The ground-state spin of Cu₆Mn₃ as a triangulated polyhedron with 9 vertices

Sites 1, 2, 4, 5, 7, 8 are Cu²⁺ (s = 1/2); sites 3, 6, 9 are Mn²⁺ (s = 5/2). H = Σ J Sᵢ·Sⱼ over 21 bonds (model values, cm⁻¹):
J = 60 on 1–2, 2–5, 2–8, 4–5, 5–8, 7–8
J = 20 on 1–3, 1–9, 2–3, 2–9, 3–4, 3–5, 4–6, 5–6, 6–7, 6–8, 7–9, 8–9
J = 1 on 3–6, 3–9, 6–9
Without diagonalizing, which total spin from 1/2 to 21/2 has the least energy E(S)? M is the total Sᶻ.

Bounds, including those in the coupled state's steps, are rounded outwards (lower ones down, upper ones up) unless marked “about”. Differences and the percentage come from the printed bounds.

Lieb–Mattis fails on the loop 1–2–3–1, with its 3 antiferromagnetic bonds. A best collinear state turns 3, 6, 9 down and frustrates 9 bonds, for an energy −408.75 + 2×108.75 = −191.25 and |M| = 9/2.

S(A) sums the spins on the sites A, and a ⊗ b → c gives the sizes of two spins and of their sum. In a coupled state Sᵢ acts as gᵢS(A) (projection theorem), with g = 1 at first. Joining A to B adds the energy K times the product S(A)·S(B), where K = Σ J gᵢgⱼ over the bonds between them:
  Align S(1,2) to 1: g = 1/2, inner bonds 60×0.25 = 15.
  Align S(4,7) to 1: g = 1/2.
  S₃ with S₅, 5/2 ⊗ 1/2 → 2: product (6 − 8.75 − 0.75)/2 = −1.75, K = 20, energy −35; g scales by (8.75 − 1.75)/6 = 7/6 and −1/6.
  S₆ with S₈, 5/2 ⊗ 1/2 → 2: product (6 − 8.75 − 0.75)/2 = −1.75, K = 20, energy −35; g scales by (8.75 − 1.75)/6 = 7/6 and −1/6.
  S(3,5) with S₉, 2 ⊗ 5/2 → 9/2: product (24.75 − 6 − 8.75)/2 = 5, K = 1×(7/6) = 7/6, energy 35/6; g scales by (6 + 5)/24.75 = 4/9 and 5/9.
  S(1,2) with S(3,5,9), 1 ⊗ 9/2 → 7/2: product (15.75 − 2 − 24.75)/2 = −5.5, K = 2×20×(1/2)×(14/27) + 2×20×(1/2)×(5/9) + 60×(−2/27)×(1/2) = 520/27, energy −2860/27; g scales by (2 − 5.5)/15.75 = −2/9 and 11/9.
  S(1,2,3,5,9) with S(6,8), 7/2 ⊗ 2 → 11/2: product (35.75 − 15.75 − 6)/2 = 7, K = 60×(−1/6)×(−1/9) + 1×(154/243)×(7/6) + 20×(−22/243)×(7/6) + 60×(−1/6)×(−22/243) + 1×(55/81)×(7/6) + 20×(−1/6)×(55/81) < −0.8278, energy < −5.794; g scales by (15.75 + 7)/35.75 = 7/11 and 4/11.
  S(1,2,3,5,6,8,9) with S(4,7), 11/2 ⊗ 1 → 9/2: product (24.75 − 35.75 − 2)/2 = −6.5, K = 20×(98/243)×(1/2) + 60×(−14/243)×(1/2) + 2×20×(14/33)×(1/2) + 60×(−2/33)×(1/2) + 20×(35/81)×(1/2) = 3230/243, energy < −86.399.
So min E ≤ 15 − 2×35 + 35/6 − 2860/27 − 5.794 − 86.399 < −247.28, with S = 9/2. A matrix-product state certifies E(9/2) ≤ −265.55. Any sector with a lower bound above that is out.

Split H − 105M into solvable pieces, whose minima add up to a lower bound. M′ is a piece's own M:
  5 S₁·S₂ − 5M′ is least at 1/2 ⊗ 1/2 → 0: 5×(−0.75) − 5×0 = −3.75; likewise S₄·S₅ and S₇·S₈
  16 S₂·S(1,5,8) is least at 1/2 ⊗ 3/2 → 1: 16×(−1.25) = −20; likewise S₅·S(2,4,8) and S₈·S(2,5,7)
  9.5 S(1,2,3)² − 47.5M′ is least at spin 3/2: 9.5×3.75 − 47.5×(3/2) = −35.625; likewise S(1,2,9)², S(3,4,5)², S(4,5,6)², S(6,7,8)² and S(7,8,9)²
  14 S(2,5,8)² is least at spin 1/2: 14×0.75 = 10.5
  0.5 S(1,2,3,9)² − 5M′ is least at spin 4: 0.5×20 − 5×4 = −10; likewise S(3,4,5,6)² and S(6,7,8,9)²
Bonds in several pieces get their full J: 2×19 + 16 + 5 + 1 = 60 on 1–2; 19 + 1 = 20 on 1–3, 2–3; 28 + 2×16 = 60 on 2–5 (and bonds equivalent by symmetry). The pieces' fields total 2×47.5 + 2×5 = 105 on every site. Subtract the squares' s(s+1) terms, 644.25. The sum is −3×3.75 − 3×20 − 6×35.625 + 10.5 − 3×10 − 644.25 = −948.75, so at M = S, E(S) ≥ −948.75 + 105S. That reaches −265.55 at S ≈ 6.51, and excludes S ≥ 15/2.

A moment bound minimizes ⟨H⟩ requiring only ⟨O†O⟩ ≥ 0 for spin polynomials O of a given degree (at degree 3, scalars and vectors on connected sites), and that S² acts as S(S+1) in the moments used. Optimality adds two facts about a sector's lowest state: ⟨[H, Sᵢ·Sⱼ×Sₖ]⟩ = 0, and ⟨[O, [H, O]]⟩ ≥ 0 for O = Σ c Sᵢ·Sⱼ. Certified bounds on E(S) (costs are for S = 9/2), with a dash where one wasn't run:
S | multiplets | degree 1 (9 moments, <0.1 s) ≥ | degree 2 (98, <0.1 s) ≥ | + optimality (98, 0.2 s) ≥ | + degree 3 (569, 1 s) ≥ | trial ≤
1/2 | 125 | −339.04 | −232.20 | – | – | –
3/2 | 232 | −366.73 | −241.36 | – | – | –
5/2 | 294 | −391.00 | −252.07 | – | – | –
7/2 | 296 | −411.59 | −262.74 | −260.80 | −254.35 | −252.80
9/2 | 253 | −424.26 | −272.62 | −271.16 | −265.64 | −265.55
11/2 | 192 | −412.73 | −268.36 | −267.32 | −261.21 | −261.05
13/2 | 129 | −360.21 | −217.86 | – | – | –
The spins not listed are already excluded.

Degree 1 removes none; degree 2 removes S = 1/2 to 7/2 and 13/2; optimality removes none; degree 3 removes S = 11/2. E(9/2) is enclosed to 0.09 cm⁻¹ (0.034% of 265.55). So the ground state has S = 9/2, as the collinear state suggests. The lowest level of another spin lies between −261.21 + 265.55 = 4.34 and −261.05 + 265.64 = 4.59 cm⁻¹ higher. In H − hM, no higher spin crosses before h = 4.34 cm⁻¹, about 4.6 T at g = 2 (0.9337 cm⁻¹ per tesla).

Uncertified mean ⟨Sᶻᵢ⟩ at M = S = 9/2 in the last relaxation (trial state in brackets): −0.40 (−0.40) on {1,4,7}, −0.26 (−0.26) on {2,5,8}, 2.16 (2.16) on {3,6,9}.